Where the heavier nuclei go in LiHeH₂⁶⁺ as a piece of the face-centred cubic lattice

Sites 1–4 are fixed at (0,0,0), (0,1,1), (1,1,2) and (2,2,2), in units of 0.9/√2. Arrangement I has Li on 1 and He on 2; II has Li on 1 and He on 3; III has Li on 1 and He on 4; IV has Li on 2 and He on 1; V has Li on 3 and He on 1; VI has Li on 2 and He on 3. The other sites hold protons. An electron in ℝ³ has H = −½Δ − Σ Zᵢ/rᵢ in atomic units, Zᵢ being the 4 charges and rᵢ its distances to them. How do I, II, III, IV, V and VI rank by the ground energy E, and by E + U with the nuclear repulsion U?

Bounds are rounded outwards (lower ones down, upper ones up). Differences and the percentage come from the printed bounds.

First, each one's point group, its repulsion, and the upper bound from an atomic orbital exp(−Zᵢrᵢ) on the best site:
I (C₁): U = 9/0.9 + 5/√2.43 + 3/√4.86 is in [14.56832, 14.56833]. Site 1 feels the potential 2/0.9 + 1/1.56 + 1/2.20 ≈ 3.32, and gives E ≤ −7.77.
II (C₁): U = 7/0.9 + 7/√2.43 + 3/√4.86 is in [13.62910, 13.62911]. Site 1 feels the potential 1/0.9 + 2/1.56 + 1/2.20 ≈ 2.85, and gives E ≤ −7.32.
III (C₁): U = 6/0.9 + 5/√2.43 + 6/√4.86 is in [12.59582, 12.59583]. Site 1 feels the potential 1/0.9 + 1/1.56 + 2/2.20 ≈ 2.66, and gives E ≤ −7.14.
IV (C₁): U = 10/0.9 + 5/√2.43 + 2/√4.86 is in [15.22583, 15.22584]. Site 2 feels the potential 3/0.9 + 1/1.56 ≈ 3.97, and gives E ≤ −8.41.
V (C₁): U = 8/0.9 + 7/√2.43 + 2/√4.86 is in [14.28660, 14.28661]. Site 3 feels the potential 2/0.9 + 2/1.56 ≈ 3.50, and gives E ≤ −7.96.
VI (C₁): U = 11/0.9 + 5/√2.43 + 1/√4.86 is in [15.88333, 15.88334]. Site 2 is as in IV.

By Lieb's monotonicity theorem, E can't fall if none of the 6 distances shrinks. No matching of equal nuclei does that for any two of I, II, III, IV, V and VI.

Write E = −k²/2. Relative to −½Δ + k²/2, each k/rᵢ has the eigenvalue 1/n on the nth shell of Sturmians (hydrogen orbitals with exponent k) about its site. Raising these to 1/(N+1) past shell N can only strengthen the attraction, and dropping them only weaken it, so finite matrices enclose E (Birman–Schwinger). The table has these enclosures, and how many of the 15 pairs they order.
N | I | II | III | IV | V | VI | by E | by E+U | time
2 | [−9.74, −6.39] | [−9.53, −5.64] | [−9.52, −5.42] | [−9.84, −6.65] | [−9.65, −6.05] | [−9.85, −6.73] | 0 | 0 | 0.2 s
4 | [−8.49, −7.57] | [−7.97, −6.90] | [−7.84, −6.47] | [−8.82, −8.11] | [−8.38, −7.53] | [−8.87, −8.25] | 4 | 5 | 0.2 s
6 | [−8.27, −7.95] | [−7.68, −7.27] | [−7.48, −6.96] | [−8.67, −8.43] | [−8.18, −7.88] | [−8.73, −8.52] | 12 | 11 | 0.7 s
9 | [−8.20, −8.07] | [−7.58, −7.42] | [−7.35, −7.15] | [−8.608, −8.528] | [−8.11, −8.00] | [−8.679, −8.603] | 13 | 14 | 6.3 s

N = 9 leaves open I/V, IV/VI in E, and II/V in E + U. The ground state is invariant under its point group, and the same shells give a floor ρ under the second invariant level. So an invariant Gaussian trial function with variance σ² has Temple's E ≥ ⟨H⟩ − σ²/(ρ − ⟨H⟩).
I: 452 functions (13 s) give E ≤ ⟨H⟩ ≤ −8.148561 and σ² ≤ 0.000658; with ρ = −5.86, E(I) ≥ −8.148561 − 0.000658/2.288561 ≥ −8.14885.
II: 452 functions (13 s) give E ≤ ⟨H⟩ ≤ −7.514771 and σ² ≤ 0.000417; with ρ = −6.02, E(II) ≥ −7.514771 − 0.000417/1.494771 ≥ −7.51505.
IV: 452 functions (12 s) give E ≤ ⟨H⟩ ≤ −8.577331 and σ² ≤ 0.000711; with ρ = −5.45, E(IV) ≥ −8.577331 − 0.000711/3.127331 ≥ −8.57756.
V: 452 functions (12 s) give E ≤ ⟨H⟩ ≤ −8.065066 and σ² ≤ 0.000481; with ρ = −5.64, E(V) ≥ −8.065066 − 0.000481/2.425066 ≥ −8.06527.
VI: 452 functions (12 s) give E ≤ ⟨H⟩ ≤ −8.649896 and σ² ≤ 0.000707; with ρ = −5.93, E(VI) ≥ −8.649896 − 0.000707/2.719896 ≥ −8.65016.

With the best bounds above, the differences in E are IV − VI in [0.07233, 0.07283], I − IV in [0.42848, 0.42900], V − I in [0.08329, 0.08379], II − V in [0.55001, 0.55050] and III − II in [0.16, 0.37]. So VI < IV < I < V < II < III. The widest enclosure is 15% of the least difference between VI and III, 1.299896. The single orbitals wrongly put V below I. The differences in E + U are II − III in [0.66, 0.87], V − II in [0.10699, 0.10750], I − V in [0.19792, 0.19844], IV − I in [0.22850, 0.22904] and VI − IV in [0.58466, 0.58518]. So III < II < V < I < IV < VI.